Charge transfer with three strictly correlated electrons on 9 sites of a simple cubic lattice

A finite lattice model has three electrons, at most one per site. The sites are A (0,0,0), B (0,1,0), C (2,0,0), D (2,1,0), E (3,1,0), F (2,2,0), G (2,0,1), H (2,1,1), J (3,1,1). The Coulomb pair energy 120/r is rounded to w = 120, 85, 69, 60, 54, 49, 42, 40, 38, 36 at squared distances r² = 1, 2, 3, 4, 5, 6, 8, 9, 10, 11. For 0 ≤ x ≤ 0.9 the mean occupations are ρ = A 0.2, B 0.2, C 0.4, D 1 − x, E 0.3, F 0.3, G 0.2, H 0.3, J 0.1 + x. A plan is a mixture of configurations (lists of occupied sites) with these means, and V(x) is the least mean repulsion of any plan.

The pair energies are
    B  C   D   E   F   G   H   J
A 120 60  54  38  42  54  49  36
B     54  60  40  54  49  54  38
C        120  85  60 120  85  69
D            120 120  85 120  85
E                 85  69  85 120
F                     54  85  69
G                        120  85
H                            120

Lower bounds. For a potential u on the sites, let c be the least of repulsion minus summed u over the 84 configurations. Averaging over a plan gives V(x) ≥ c + Σ u_i ρ_i(x), a line of slope u_J − u_D. Each u below is optimal at the stated x, and a configuration that attains c is in brackets.
1. At x = 0, u = (0, 8, 102, 169, 88, 74, 61, 99, 48) has c = 212 − 257 = −45 (ADE) and Σuρ = 306.7 − 121x, so V ≥ 261.7 − 121x.
2. At x = 0.9, u = (0, 4, 70, 88, 107, 41, 80, 117, 139) has c = 175 − 227 = −52 (ADJ) and Σuρ = 226.2 + 51x, so V ≥ 174.2 + 51x.
3. Lines 1 and 2 cross at x ≈ 0.51, where u = (0, 8, 84, 119, 83, 58, 80, 101, 69) has c = 175 − 188 = −13 (ADJ) and Σuρ = 249.7 − 50x, so V ≥ 236.7 − 50x.
4. Lines 1 and 3 cross at x ≈ 0.35, where u = (0, 8, 99, 139, 88, 63, 67, 88, 56) has c = 175 − 195 = −20 (ADJ) and Σuρ = 270.9 − 83x, so V ≥ 250.9 − 83x.
5. Lines 2 and 3 cross at x ≈ 0.62, where u = (0, 7, 83, 104, 120, 44, 80, 120, 139) has c = 175 − 243 = −68 (ADJ) and Σuρ = 253.7 + 35x, so V ≥ 185.7 + 35x.
6. Lines 1 and 4 cross at x ≈ 0.28, where u = (0, 8, 99, 165, 88, 73, 62, 99, 51) has c = 212 − 253 = −41 (ADE) and Σuρ = 301.7 − 114x, so V ≥ 260.7 − 114x.
7. Lines 3 and 4 cross at x ≈ 0.43, where u = (0, 8, 89, 129, 88, 63, 80, 101, 69) has c = 175 − 198 = −23 (ADJ) and Σuρ = 264.7 − 60x, so V ≥ 241.7 − 60x.
8. Lines 2 and 5 cross at x ≈ 0.72, where u = (0, 7, 70, 91, 107, 44, 80, 120, 139) has c = 175 − 230 = −55 (ADJ) and Σuρ = 231.6 + 48x, so V ≥ 176.6 + 48x.
9. Lines 1 and 6 cross at x ≈ 0.14, where u = (0, 8, 102, 168, 88, 73, 62, 99, 48) has c = 212 − 256 = −44 (ADE) and Σuρ = 305.6 − 120x, so V ≥ 261.6 − 120x.
10. Lines 4 and 6 cross at x ≈ 0.32, where u = (0, 8, 99, 144, 88, 63, 62, 88, 51) has c = 212 − 232 = −20 (ADE) and Σuρ = 274.4 − 93x, so V ≥ 254.4 − 93x.

Upper bounds. At both ends, and wherever the highest line changes, a plan attains it:
x = 0: 0.2 BDE + 0.2 CDH + 0.2 DFG + 0.1 ADE + 0.1 ADH + 0.1 CDF + 0.1 CDJ costs 0.2·220 + 0.2·325 + 0.2·259 + 0.1·212 + 0.1·223 + 0.1·300 + 0.1·274 = 261.7.
Lines 1 and 9, x = 0.1: 0.2 BDE + 0.2 CDJ + 0.2 DFG + 0.1 ADE + 0.1 ADH + 0.1 CDH + 0.1 CFH costs 0.2·220 + 0.2·274 + 0.2·259 + 0.1·212 + 0.1·223 + 0.1·325 + 0.1·230 = 249.6.
Lines 9 and 6, x = 0.9/6 = 0.15: 0.25 CDJ + 0.2 BDE + 0.15 ADH + 0.15 CFH + 0.15 DFG + 0.05 ADE + 0.05 DEG costs 0.25·274 + 0.2·220 + 0.15·223 + 0.15·230 + 0.15·259 + 0.05·212 + 0.05·274 = 243.6.
Lines 6 and 10, x = 6.3/21 = 0.3: 0.3 CFH + 0.2 ADJ + 0.2 DEG + 0.1 BDE + 0.1 BDJ + 0.1 CDJ costs 0.3·230 + 0.2·175 + 0.2·274 + 0.1·220 + 0.1·183 + 0.1·274 = 226.5.
Lines 10 and 4, x = 3.5/10 = 0.35: 0.25 CFH + 0.2 ADJ + 0.2 BDJ + 0.2 DEG + 0.05 CDJ + 0.05 CEF + 0.05 CEH costs 0.25·230 + 0.2·175 + 0.2·183 + 0.2·274 + 0.05·274 + 0.05·230 + 0.05·255 = 221.85.
Lines 4 and 7, x = 9.2/23 = 0.4: 0.2 ADJ + 0.2 BDJ + 0.2 CFH + 0.2 DEG + 0.1 CEH + 0.1 CFJ costs 0.2·175 + 0.2·183 + 0.2·230 + 0.2·274 + 0.1·255 + 0.1·198 = 217.7.
Lines 7 and 3, x = 5/10 = 0.5: 0.2 ADJ + 0.2 BDJ + 0.2 CEH + 0.1 CFH + 0.1 CFJ + 0.1 DGJ + 0.1 EFG costs 0.2·175 + 0.2·183 + 0.2·255 + 0.1·230 + 0.1·198 + 0.1·255 + 0.1·208 = 211.7.
Lines 3 and 5, x = 51/85 = 0.6: 0.3 CFJ + 0.2 ADJ + 0.2 BEH + 0.2 DGJ + 0.1 CEH costs 0.3·198 + 0.2·175 + 0.2·179 + 0.2·255 + 0.1·255 = 206.7.
Lines 5 and 8, x = 9.1/13 = 0.7: 0.3 CFJ + 0.2 DGJ + 0.1 ADJ + 0.1 AEH + 0.1 BEH + 0.1 BEJ + 0.1 CHJ costs 0.3·198 + 0.2·255 + 0.1·175 + 0.1·172 + 0.1·179 + 0.1·198 + 0.1·274 = 210.2.
Lines 8 and 2, x = 2.4/3 = 0.8: 0.2 BEJ + 0.2 CFJ + 0.2 CHJ + 0.1 ADJ + 0.1 AEH + 0.1 DGJ + 0.1 FGJ costs 0.2·198 + 0.2·198 + 0.2·274 + 0.1·175 + 0.1·172 + 0.1·255 + 0.1·208 = 215.
x = 0.9: 0.3 CHJ + 0.2 BEJ + 0.2 FGJ + 0.1 ADJ + 0.1 AEJ + 0.1 CFJ costs 0.3·274 + 0.2·198 + 0.2·208 + 0.1·175 + 0.1·194 + 0.1·198 = 220.1.
Mixing neighbouring plans attains it in between, so V is exact throughout. Its greatest sag below its end-to-end chord is 27.27, and relative to that the largest gap was 41% with 2 lines, 9.5% with 3, 5.9% with 4, 3.6% with 5, 2.6% with 6 and 1.2% with 7 to 9.

At a kink two potentials are optimal, so their difference stops a combination of counts n from fluctuating:
x | slope | in every optimal plan
0.1 | −121 → −120 | n(G) − n(DF) = −1
0.15 | −120 → −114 | n(J) − n(CD) = −1
0.3 | −114 → −93 | 21n(D) + 11n(H) + 10n(F) = 21, and also n(DF) = 1
0.35 | −93 → −83 | n(GJ) − n(D) = 0
0.4 | −83 → −60 | 13n(GHJ) − 10n(CD) = 3
0.5 | −60 → −50 | 2n(D) + n(CEF) = 2
0.6 | −50 → 35 | 71n(J) + 38n(E) + 20n(H) + n(AG) − 13n(F) − 14n(D) = 58, and also n(EJ) = 1
0.7 | 35 → 48 | n(CDE) = 1
0.8 | 48 → 51 | n(BDFH) = 1
For any bias b between −50 and 35, V(x) − bx is least at x = 0.6.